Magnetization curves of an Ising model on the sodalite net, with J₁, J₂ and J₃

The infinite sodalite net has sites (2,1,0), (1,2,0), (2,0,1), (0,2,1), (1,0,2), (0,1,2), repeated with periods (2,2,2), (2,−2,2) and (−2,2,2), with metric R² = x² + y² + z². Each site has a spin σ = ±1, and H = Σ J σᵢσⱼ, counting each pair once, with couplings labelled by symmetry class.

class | R² | example | pairs per site
1 | 2 | (2,1,0) to (1,2,0) | 2
2 | 4 | (2,−1,0) to (2,1,0) | 1
3 | 6 | (1,2,0) to (2,0,1) | 4

Bound the least energy per site E₀ at each magnetization M from 0 to 1, for (J₁, J₂, J₃) = (8, 1, 2), (20, −8, 1) and (6, 1, 1).

With spatial averages M = ⟨σ⟩ and C = ⟨σᵢσⱼ⟩, the energy per site is E = 2J₁C₁ + J₂C₂ + 4J₃C₃. An inequality that holds in every state of a small cluster can be averaged over all the cluster's symmetry images. That makes it a linear constraint on these moments in any configuration, periodic or not. Below, a, b, c, … are the values on a cluster's sites, in order, and brackets give the classes of their pairs. Coexisting domains of two structures attain the chord between their points (M, E). Kanamori's method proves a chord to be E₀ by writing E minus the chord as a sum of nonnegative terms.

For (8, 1, 2), E = 16C₁ + C₂ + 8C₃. A search of periodic cells suggests these structures, with moments (M, C₁, C₂, C₃):
I: σ = −1 only at (2,0,−1), (0,2,−1), (1,−2,0), (2,1,0), (−1,2,0), (2,3,0), (0,−2,1), (−2,0,1), (1,0,2), (3,0,2), (0,1,2), (0,3,2), with periods (4,4,0), (4,0,4), (0,4,4) (24-site cell); (0, −1/2, 0, 0); E = −8
II: σ = −1 only where z ≡ 1 mod 2 (6-site cell); (1/3, −1/3, 1, −1/3); E = −7
III: σ = −1 only where 9x − 3y + 2z ≡ 0, 3, 12, 21 mod 24 (36-site cell); (5/9, 1/9, 1/3, 1/9); E = 3
IV: σ = −1 only at (0,1,−2), (1,4,−2), (0,−2,−1), (−2,1,0), (2,1,0), (2,7,0), (0,−3,2), (0,1,2), (3,4,2), (0,5,2), (2,1,4), (0,−2,5), (0,1,6), with periods (4,0,−4), (2,6,6), (2,−6,6) (72-site cell); (23/36, 5/18, 5/18, 5/18); E = 125/18
V: σ = +1 everywhere; (1, 1, 1, 1); E = 25

On the triangle a (2,1,0), b (1,2,0), c (2,0,1) [ab, ac in class 1; bc in 3], ⟨(a+b+c)²⟩ = 3 + 4C₁ + 2C₃ ≥ 1, as the sum is odd, so L₁ = 1 + 2C₁ + C₃ ≥ 0.
On the 5-site cluster a (2,0,−1), b (2,1,0), c (1,2,0), d (3,2,0), e (2,0,1) [ab, bc, bd, be in 1; ae, cd in 2; ac, ad, ce, de in 3], ⟨(a+2b+c+d+e−1)²⟩ = 9 − 12M + 16C₁ + 4C₂ + 8C₃ ≥ 1, so L₂ = 2 − 3M + 4C₁ + C₂ + 2C₃ ≥ 0.
Chord I–II is exact, as E − (3M − 8) = 6L₁ + L₂ ≥ 0.
On (1,2,0), (2,0,1) [in class 3], L₃ = ⟨(1−a)(1−b)⟩ = 1 − 2M + C₃ ≥ 0.
On (2,1,0), (1,2,0) [in class 1], L₄ = ⟨(1−a)(1−b)⟩ = 1 − 2M + C₁ ≥ 0.
On the sites of L₂, ⟨(a+b+c+d+e−2)²⟩ = 9 − 20M + 8C₁ + 4C₂ + 8C₃ ≥ 1, so L₅ = 2 − 5M + 2C₁ + C₂ + 2C₃ ≥ 0.
Chord II–III is exact, as E − (45M − 22) = 6L₃ + 14L₄ + L₅ ≥ 0.
On (2,−1,0), (2,1,0) [in class 2], L₆ = ⟨(1−a)(1−b)⟩ = 1 − 2M + C₂ ≥ 0.
Chord III–IV is not proved: E − ((142/3)M − 117/5) = (104/15)L₃ + (224/15)L₄ + (8/15)L₅ + (7/15)L₆ ≥ 0 falls 14/135 short, at moments (3/5, 1/5, 1/5, 1/5) for which no structure was found.
Chord IV–V is exact, as E − (50M − 25) = 8L₃ + 16L₄ + L₆ ≥ 0.

So in a field, with energy E − hM, M = 0 for 0 < h < 3, M = 1/3 for 3 < h < 45 and M = 1 for h > 50. This leaves out the structures next to an unproved chord. A linear program at fixed M also bounds E₀, starting from the range that the one-site moment leaves each term alone (Fréchet's inequalities). The table gives its bound at the M of I, II, III and IV as larger clusters are admitted, and the worst gap there, relative to the 88/9 by which II beats a random arrangement with the same M, which has E = 25/9.

M | 0 | 1/3 | 5/9 | 23/36 | gap
each term alone (Fréchet) | −25 | −25/3 | 25/9 | 125/18 | 174%
plus L on ≤ 3 sites | −9 | −25/3 | 25/9 | 125/18 | 14%
plus L on ≤ 5 sites | −8 | −7 | 3 | 125/18 | 0

For (20, −8, 1), E = 40C₁ − 8C₂ + 4C₃. The candidates are:
VI: σ = −1 only at (1,2,0), (3,2,0), (2,0,1), (0,1,2), (0,3,2), (2,0,3), with periods (4,0,0), (0,4,0), (0,0,4) (12-site cell); (0, −1, 1, 1); E = −44
II: M = 1/3, E = −68/3
V: M = 1, E = 36

Chord VI–II is exact, as E − (64M − 44) = 4L₁ + 32L₄ + 8(1 − C₂) ≥ 0.
Chord II–V is exact, as E − (88M − 52) = 4L₃ + 40L₄ + 8(1 − C₂) ≥ 0.
So M = 0 for 0 < h < 64, M = 1/3 for 64 < h < 88 and M = 1 for h > 88. At M = 0 the linear program's bound, with Fréchet's inequalities always kept, drops from −44 to −46 without L₁. No other single L matters there.

For (6, 1, 1), E = 12C₁ + C₂ + 4C₃. The candidates are:
VI: M = 0, E = −7
VII: σ = −1 only at (0,1,−2), (0,3,−2), (2,0,−1), (−2,1,0), (1,2,0), (3,2,0), (−2,3,0), (2,0,1), (0,1,2), (0,3,2), with periods (0,4,0), (4,0,4), (4,0,−4) (24-site cell); (1/6, −2/3, 2/3, 1/3); E = −6
II: M = 1/3, E = −13/3
III: M = 5/9, E = 19/9
IV: M = 23/36, E = 85/18
V: M = 1, E = 17

On the square a (2,0,−1), b (2,−1,0), c (2,1,0), d (2,0,1) [ab, ac, bd, cd in 1; ad, bc in 2], ⟨(a+b+c+d−1)²⟩ = 5 − 8M + 8C₁ + 4C₂ ≥ 1, so L₇ = 1 − 2M + 2C₁ + C₂ ≥ 0.
Chord VI–VII is exact, as E − (6M − 7) = 4L₁ + 2L₄ + L₇ ≥ 0.
On a (2,0,−1), b (0,2,−1), c (2,−1,0), d (2,1,0), e (−1,2,0), f (1,2,0), g (2,0,1), k (0,2,1), l (0,−1,2), m (−1,0,2), o (1,0,2), p (0,1,2), add these lines, whose means follow the arrows:
  −2(a + b + c + e + l + m) − 5(d + f + g + k + o + p) → −42M
  6(df + dg + fk + go + kp + op) + 2(ad + bf + cg + ek + lo + mp) + ac + be + lm → 51C₁
  ag + bk + cd + ef + lp + mo → 6C₂
  2(dk + do + fg + fp + gp + ko) + af + bd + co + ep + gl + km → 18C₃
  ae + al + bc + bm + cm + el − (ap + bo + ck + dm + eg + fl) → 0, in a further class 7, with R² = 14
Over 2¹² states the least sum is −31, so L₈ = 31 − 42M + 51C₁ + 6C₂ + 18C₃ ≥ 0.
Chord VII–II is exact, as E − (10M − 23/3) = L₁ + (3/2)L₄ + (1/6)L₈ ≥ 0.
Chord II–III is exact, as E − (29M − 14) = 2L₃ + 10L₄ + L₅ ≥ 0.
Chord III–IV is not proved: E − ((94/3)M − 77/5) = (44/15)L₃ + (164/15)L₄ + (8/15)L₅ + (7/15)L₆ ≥ 0 falls 14/135 short, at moments (3/5, 1/5, 1/5, 1/5) for which no structure was found.
Chord IV–V is exact, as E − (34M − 17) = 4L₃ + 12L₄ + L₆ ≥ 0.
So M = 0 for 0 < h < 6, M = 1/6 for 6 < h < 10, M = 1/3 for 10 < h < 29 and M = 1 for h > 34. This leaves out the structures next to an unproved chord. At M = 0 the linear program's bound drops from −7 to −71/9 without L₁ and −23/3 without L₇. No other single L matters there.

The searches whose results were kept took 0.8 s.